Is there a gap in a chain that penalizes one entangled pair state?

Each site of an infinite chain has the states |0⟩, |1⟩, |2⟩, and H = Σhᵢ, where hᵢ acts on 2 consecutive sites as P₁, the projector on
P₁: |00⟩ + 2|11⟩ + |22⟩
Bound Δ, the infimum of the positive spectrum over all finite defects and domain walls between zero-energy states.

All bounds are rounded outwards (lower ones down, upper ones up). The percentage width comes from the printed bounds, as does the percentage after “at least”, which is rounded down.

Up to period 3, the repeating patterns on which no term acts are 01, 02, 12, 012 and 021.

Upper bounds. H maps a finite defect in such patterns only to other shapes and positions of it, and any positive level among these is at least Δ (z is the Bloch phase per step, tried at ±1). A search of hundreds of defects for low levels gave these examples:
- …0202 2 2020…, …2020 0 0202…, …2020 11 2020… and …0202 11 0202… form a closed class, which travels in steps of 2. On it 6H = [[2,1+z⁻¹,2,2], [1+z,2,2,2z], [2,2,4,0], [2,2z⁻¹,0,4]]. At z = 1 there are 2 zero modes, and the next level is 2/3.
- …0101 1 1010…, …1010 0 0101…, …1010 22 1010… and …0101 22 0101… form a closed class, which travels in steps of 2. On it 6H = [[8,2+2z⁻¹,2,2], [2+2z,2,1,z], [2,1,1,0], [2,z⁻¹,0,1]]. At z = 1 there are 2 zero modes, and the next level is 1/6.
- …1212 21 1212… reaches more than 1000 shapes. Keeping 3, 10, 40, 200, 1000 of them, always adding the narrowest neighbour (widths up to 3, 4, 7, 27, 127), and minimizing ⟨H²⟩/⟨H⟩, which ignores zero modes, gives Δ ≤ 1.01, 0.714, 0.171, 0.155, 0.155, the last at z = 1.

On 3 sites, h₁+h₂ splits the strings on which it acts into connected classes:
000 011 022 110 220 (and 1 more with this spectrum): [[2,2,1,2,1], [2,4,2,0,0], [1,2,1,0,0], [2,0,0,4,2], [1,0,0,2,1]]/6, eigenvalues 0 (×3), 5/6, 7/6
001 100 111 122 221: [[1,0,2,0,1], [0,1,2,1,0], [2,2,8,2,2], [0,1,2,1,0], [1,0,2,0,1]]/6, eigenvalues 0 (×3), 1/3, 5/3

A short certificate, checked exactly, is M = 0.25{h₁,h₂} + 0.5{h₂,h₃} + 0.25{h₃,h₄} + 0.5{h₁,h₃} + 0.5{h₂,h₄} + {h₁,h₄} + 0.11h₁ + 0.35h₂ + 0.35h₃ + 0.11h₄ ≥ 0, with h² = h. The anticommutators have total weight 1 at each distance up to 3, as in H², and farther terms commute and have products ≥ 0. So the translates of M add up to at most H² − 0.08H, and Δ ≥ 0.08.

Lower bounds. Let εₘ be the least nonzero level of m consecutive terms with open ends. Terms more than 1 apart commute, so their products are ≥ 0, and ‖h‖ ≤ 1. Squaring the block and adding its translates, as Knabe did, then gives Δ ≥ (mεₘ − 1)/(m − 1). Gosset and Mozgunov's weights j(m + 1 − j) on the terms give (28/27)(ε₆ − 3/28) at m = 6. More flexibly, a semidefinite program makes Σᵢⱼhᵢhⱼ/(m − |i − j|) − γΣhᵢ/m + Y⊗1 − 1⊗Y ≥ 0 on the block, where Y acts on the excited states of m − 1 terms, within each class of strings that they connect. Over all translates Y cancels and only distant products are missing, so H² ≥ γH and Δ ≥ γ.
m | largest matrix | εₘ ≥ | in the class of | Knabe | Gosset–Mozgunov | unknowns in Y | γ | seconds
2 | 5 | 1/3 | 001 | none | none | 1 | fails (≈ −0.33) | <0.01
3 | 15 | 0.2539 | 0000 | none | none | 9 | 0.0542 | 0.03
4 | 29 | 0.2087 | 00001 | none | 0.0103 | 72 | 0.106 | 0.09
5 | 87 | 0.1848 | 000000 | none | 0.0458 | 579 | 0.109 | 0.4
6 | 181 | 0.1672 | 0000001 | 0.000640 | 0.0622 | 4681 | 0.112 | 24

What mattered at m = 5. Each version of that inequality is limited by a worst block state (uncertified), whose products at distance 0, 1, … add up to about the best γ, in units of its energy. With Y = 0 it has 10, 27, 26, 27, 10% of its energy on successive terms, whereas Y forces equal shares.
version | products by distance | γ
Y = 0 | 1.0000, −1.0869, 0.0964, 0.0002, 0.0001 | 0.00978
no products beyond distance 1 | 1.000, −1.045 | none
full | 1.000, −0.965, 0.074, ≈0, 0.0001 | 0.109

So 0.112 ≤ Δ ≤ 0.155, a width of 28% of the upper bound. The level ε₆ exceeds Δ by at least 7.8%.